One qubit and three modes with anisotropic, tilted and longitudinal coupling

With Pauli matrices X, Y, Z and untruncated oscillators a, b and c, in units of a's quantum,
H = Z + a†a + 0.5b†b + 1.5c†c + [(0.8X − 0.4iY)a† + h.c.] + (X + 0.5Z)(b + b†) + 0.8Z(c + c†).
Bound the ground energy E from below, by sums of squares and by constraints on the ground state's moments.

Bounds are rounded outwards (lower ones down, upper ones up). Gaps and percentages come from the printed numbers, unless stated otherwise.

H is real. A Ritz state with up to 20 quanta gives E ≤ −3.6250061, which is S ≈ 2.63 below the uncoupled level at −1.000. Dropping the squares A†A with A = 0.8X − 0.4iY + a, 0.5A†A with A = 2X + Z + b and 1.5A†A with A = (8/15)Z + c leaves −559/150 + 0.36Z, so E ≥ −4.0867, a gap of 0.18 S.

Any other squares A†A may be dropped too, if what remains acts on the qubit alone. Letting A combine a, a†, b, b†, c, c† and qubit operators of the same symmetry gives −3.8431, closing 53% of that gap. Further terms in A, the best pair first, with the runners-up in brackets:
iYc and iYc†: −3.6431, 96% closed (in their place, the pair with iYb would reach about −3.6493 and that with iYa −3.7563).
Xb and Xb†: −3.6356, 98% closed (in their place, the pair with Zb would reach about −3.6398 and that with iYb −3.6427).
iYb and iYb†: −3.6287, 99% closed (in their place, the pair with Zb would reach about −3.6292 and that with iYa −3.6342).

Pruned and rounded, such a certificate is H = R + Σ Qᵢⱼvᵢ†vⱼ, with Q positive semidefinite and given by its lower triangle:
v = (X, iY, Z, a, b, b†, c, iYc, iYc†),
Q = [2.747; −0.5, 0.266; 0.908, 0, 0.602; 0.8, −0.4, 0, 1; 0.913, −0.033, 0.524, 0, 0.478; 0.087, −0.033, −0.024, 0, 0, 0.022; 0, 0, 0, 0, 0, 0, 0.001; −0.555, −0.017, 0.131, 0, −0.003, −0.122, 0, 1.466; −0.245, 0.017, −0.131, 0, −0.122, −0.003, 0, 0, 0.033].
Expanding reproduces H's terms with oscillators, for example:
Xa: 0.8
iYa: 0.4
Xb: 0.913 + 0.087 = 1
Zb: 0.524 − 0.024 = 0.5
Zc: 0.555 + 0.245 = 0.8
a†a: 1
b†b: 0.478 + 0.022 = 0.5
c†c: 0.001 + 1.466 + 0.033 = 1.5
c: −0.017 + 0.017 = 0
iYb: 0.033 − 0.033 = 0
What remains is R = −3.67, so E ≥ −3.67. This short version closes 90% of the first gap.

Allowing every A that is linear in the oscillators is the same as minimizing ⟨H⟩ over moments of degree 2 with all ⟨A†A⟩ ≥ 0, and gives −3.62519. An eigenstate also has ⟨[H, O]⟩ = 0, which that optimum violates. Of the most violated cases, these four gain most, with shares from unrounded bounds:
[H, Xb] = −1 + 0.5iY − 0.5Xb + 2iYb + 0.8(Zab − Za†b) + i(Yb² + Yb†b) + 1.6i(Ybc + Yc†b) has the mean −0.032. Imposed alone, it closes 17% of what is left.
[H, Zc] = −0.8 − 1.5Zc − 0.8(Xac − Xa†c) − 1.6i(Yac + Ya†c) − 2i(Ybc + Yb†c) has the mean 0.018. Imposed alone, it closes 14% of what is left.
[H, Xc] = 0.8iY − 1.5Xc + 2iYc + 0.8(Zac − Za†c) + i(Ybc + Yb†c) + 1.6i(Yc² + Yc†c) has the mean −0.012. Imposed alone, it closes 14% of what is left.
[H, Zb] = −0.5 − iY − 0.5Zb − 0.8(Xab − Xa†b) − 1.6i(Yab + Ya†b) − 2i(Yb² + Yb†b) has the mean 0.044. Imposed alone, it closes 13% of what is left.
A ground state has ⟨O†[H, O]⟩ ≥ 0 as well, since O cannot lower its energy. The cases that limit the fourth moments are
O = a²: ⟨1.6Xa†²a − 0.8iYa†²a + 2a†²a²⟩ ≤ 0.
O = ab: ⟨Xa†b†a + 0.5Za†b†a + 0.8Xa†b†b − 0.4iYa†b†b + 1.5a†b†ab⟩ ≤ 0.
O = ac: ⟨0.8(Za†c†a + Xa†c†c) − 0.4iYa†c†c + 2.5a†c†ac⟩ ≤ 0.
O = b²: ⟨2Xb†²b + Zb†²b + b†²b²⟩ ≤ 0.
O = bc: ⟨0.8Zb†c†b + Xb†c†c + 0.5Zb†c†c + 2b†c†bc⟩ ≤ 0.
O = c²: ⟨1.6Zc†²c + 3c†²c²⟩ ≤ 0.

In the table O runs over the products whose commutator fits the degree, and ⟨Oᵢ†[H, Oⱼ]⟩ is a positive matrix.
constraints | moments | lower bound | gap/S | time
degree 2: squares | 59 | −3.62519 | 7.0e-5 | 20 ms
and [H, O] | 59 | −3.625064 | 2.2e-5 | 20 ms
and O†[H, O] | 59 | −3.625064 | 2.2e-5 | 30 ms
degree 4: squares alone | 429 | −3.62519 | 7.0e-5 | 0.3 s
and O†[H, O] for O = a², ab, ac, b², bc, c² | 429 | −3.625020 | 5.3e-6 | 0.3 s
and [H, O] | 429 | −3.6250109 | 1.8e-6 | 0.4 s
and O†[H, O] | 429 | −3.6250083 | 8.4e-7 | 0.8 s
Squares of degree 4 alone gain nothing, as their quartic terms cannot cancel. The solver's residuals are bounded with the ground state's ‖aᵏψ‖ ≤ 1.2ᵏ, ‖bᵏψ‖ ≤ 3ᵏ and ‖cᵏψ‖ ≤ (8/15)ᵏ, which follow from taking those powers for O. Maximizing ⟨H⟩ under the last row's constraints gives E ≤ −2.85 with no trial state.

With ⟨H⟩ held below the Ritz bound, the sixth row encloses these moments of the equal mixture of ground states:
moment | first row's optimum (uncertified) | proved
⟨Z⟩ | −0.554 | [−0.5538, −0.5536]
⟨Xa⟩ | −0.550 | [−0.5498, −0.5497]
⟨iYa⟩ | 0.004 | [0.0034, 0.0036]
⟨Xb⟩ | −1.830 | [−1.8306, −1.8304]
⟨Zb⟩ | −1.212 | [−1.2122, −1.2120]
⟨Zc⟩ | −0.206 | [−0.2055, −0.2054]
⟨a²⟩ | 0.441 | [0.4411, 0.4412]
⟨a†a⟩ | 0.437 | [0.4374, 0.4375]
⟨b†b⟩ | 4.867 | [4.8679, 4.8682]